Cutting a 14-site piece of the square lattice into fragments: lower bounds in the Hubbard model

The sites, with one orbital each, lie on a square grid:

 1   2
 3   4   5   6
     7       8   9  10
    11  12  13  14

The 16 nearest-neighbour bonds are 1–2, 3–4–5–6, 8–9–10, 11–12–13–14, 1–3, 2–4, 4–7, 6–8, 7–11, 8–13 and 9–14. The Hamiltonian is H = −t Σ hᵢⱼ + U Σ nᵢ↑nᵢ↓, where hᵢⱼ = Σσ (c†ᵢσ cⱼσ + h.c.) hops along a bond. Here t = 1 and U = 4, so energies are in units of t.

We bound E₀, the lowest energy of this finite lattice model with 14 electrons, using interacting pieces of at most six sites.

Bounds are rounded outwards (lower ones down, upper ones up), unless marked “about”. Gaps and percentages come from the printed numbers.

From above, the best determinant found, with Sᶻ = 1, gives −7.117 and a matrix-product state of bond dimension 200 gives E₀ ≤ −8.286, with a hopping energy of −13.7. For a lower bound, put xᵢ = nᵢ − 1 and qᵢ = xᵢ²/2. Since Σxᵢ = 0, the on-site terms equal 4Σqᵢ. If H is cut into pieces, E₀ is at least the sum of their lowest eigenvalues, each taken over all electron numbers N and spins S (Anderson's bound).

Start with the bonds. Each term is shared equally among those of the 16 pieces that contain it. Like pieces share a row.

piece | how many | N, S | energy ≥
−h₁₂ + 2(q₁ + q₂) | 5 | 2, 0 | −1.2361
−h₂₄ + 2q₂ + q₄ | 4 | 2, 0 | −1.3861
−h₆₈ + 2q₆ + (4/3)q₈ | 4 | 2, 0 | −1.3334
−h₈₉ + (4/3)(q₈ + q₉) | 2 | 2, 0 | −1.4416
−h₉,₁₀ + (4/3)q₉ + 4q₁₀ | 1 | 2, 0 | −1.0704

So E₀ ≥ −5×1.2361 − 4×1.3861 − 4×1.3334 − 2×1.4416 − 1.0704 = −21.0121. The pieces' ground states disagree: ⟨q₉⟩ is 0.111 in {9, 10} but 0.171 in {8, 9} (the symmetry-averaged trial state has 0.115). Moving a little of a term to the piece where it contributes the higher energy raises the sum.

The next table tunes the shares, then adds a free-electron piece that spans the whole graph (its minimum is −Σ|one-electron levels|), and then lets overlapping pieces trade terms Sᵢ·Sⱼ, xᵢxⱼ and longer hops that cancel in the sum. A piece that lies inside a larger one is dropped. A linking piece is a bond that those rings miss, with its neighbours if that makes at most six.

pieces | how many | sites in each | equal | tuned | free piece | trades | gap/hopping energy | seconds
bonds | 16 | 2 | −21.02 | −20.93 | −14.55 | −14.55 | 46% | 0.9
stars (a site and its neighbours) | 13 | 3–5 | −12.45 | −10.68 | −10.66 | −10.40 | 15% | 2.2
connected triples | 24 | 3 | −14.01 | −12.62 | −11.82 | −11.78 | 26% | 3.3
squares with linking pieces | 10 | 4–6 | −11.42 | −9.68 | −9.68 | −9.28 | 7.3% | 12
connected sets of four | 34 | 4 | −13.52 | −10.05 | −10.05 | −9.62 | 9.7% | 12
bonds with all their neighbours | 10 | 4–6 | −11.31 | −9.35 | −9.35 | −9.03 | 5.4% | 23

For the bonds with all their neighbours, the three steps remove 65%, 0% and 11% of the equal shares' gap. Without the free piece, the tuned bonds do worse than simply dropping U, which gives about −17.45.

Here is a whole certificate on the bonds with all their neighbours, with the shares from the column “tuned” rounded. One piece is left with no terms. A piece's slack is its mean in the trial state less its bound.

piece | copies | N, S | energy ≥ | slack
−(h₁₂ + h₁₃) − 0.95(h₂₄ + h₃₄) − 0.5h₄₅ − 0.55h₄₇ + 4(q₁ + q₂ + q₃) + 3.55q₄ + 0.25q₅ + 0.1q₇ | 1 | 6, 1 | −2.605 | 0.143
−0.05h₄₅ + 0.1(q₄ + q₅) | 1 | 2, 0 | −0.062 | 0.042
−0.05(h₂₄ + h₃₄) − 0.15h₄₅ − 0.25h₄₇ − 0.1h₇,₁₁ + 0.85q₄ + 0.2q₅ + q₇ + 0.05q₁₁ | 1 | tie, 5 to 7 electrons | −0.350 | 0.079
−0.3h₄₅ − h₅₆ − 0.7h₆₈ − 0.3q₄ + 3.45q₅ + 4.25q₆ + 0.75q₈ | 1 | 4, 0 | −1.347 | 0.221
−0.2h₄₇ − 0.6h₇,₁₁ − 0.4h₁₁,₁₂ − 0.2q₄ + 2.35q₇ + 2.2q₁₁ + 0.6q₁₂ | 1 | 3, 1/2 or 5, 1/2 | −0.810 | 0.129
−0.15h₆₈ − 0.8(h₈₉ + h₉,₁₄) − 0.25(h₈,₁₃ + h₁₃,₁₄) − h₉,₁₀ − 0.1q₆ + 1.6q₈ + 3.9q₉ + 4q₁₀ − 0.15q₁₃ + 2.05q₁₄ | 1 | 6, 0 | −1.854 | 0.114
−0.15h₆₈ − 0.2(h₈₉ + h₉,₁₄) − 0.65h₈,₁₃ − 0.5h₁₂,₁₃ − 0.6h₁₃,₁₄ − 0.15q₆ + 1.7q₈ + 0.1q₉ + 0.6q₁₂ + 3.25q₁₃ + 1.75q₁₄ | 1 | 5, 1/2 or 7, 1/2 | −1.280 | 0.210
−0.3h₇,₁₁ − 0.4h₁₁,₁₂ − 0.15h₁₂,₁₃ + 0.55q₇ + 1.55q₁₁ + 1.45q₁₂ − 0.15q₁₃ | 1 | 4, 0 | −0.582 | 0.089
−0.1h₈,₁₃ − 0.2h₁₁,₁₂ − 0.35h₁₂,₁₃ − 0.15h₁₃,₁₄ − 0.05q₈ + 0.2(q₁₁ + q₁₄) + 1.35q₁₂ + 1.05q₁₃ | 1 | 4, 0 or 6, 0 | −0.530 | 0.107

So E₀ ≥ −2.605 − 0.062 − 0.350 − 1.347 − 0.810 − 1.854 − 1.280 − 0.582 − 0.530 = −9.420. The slacks add up to 1.134, which is this certificate's gap, and 19% of that lies in the piece on {4, 5, 6, 8}. The best entry in the table of all the cuts gives −9.03 ≤ E₀ ≤ −8.286.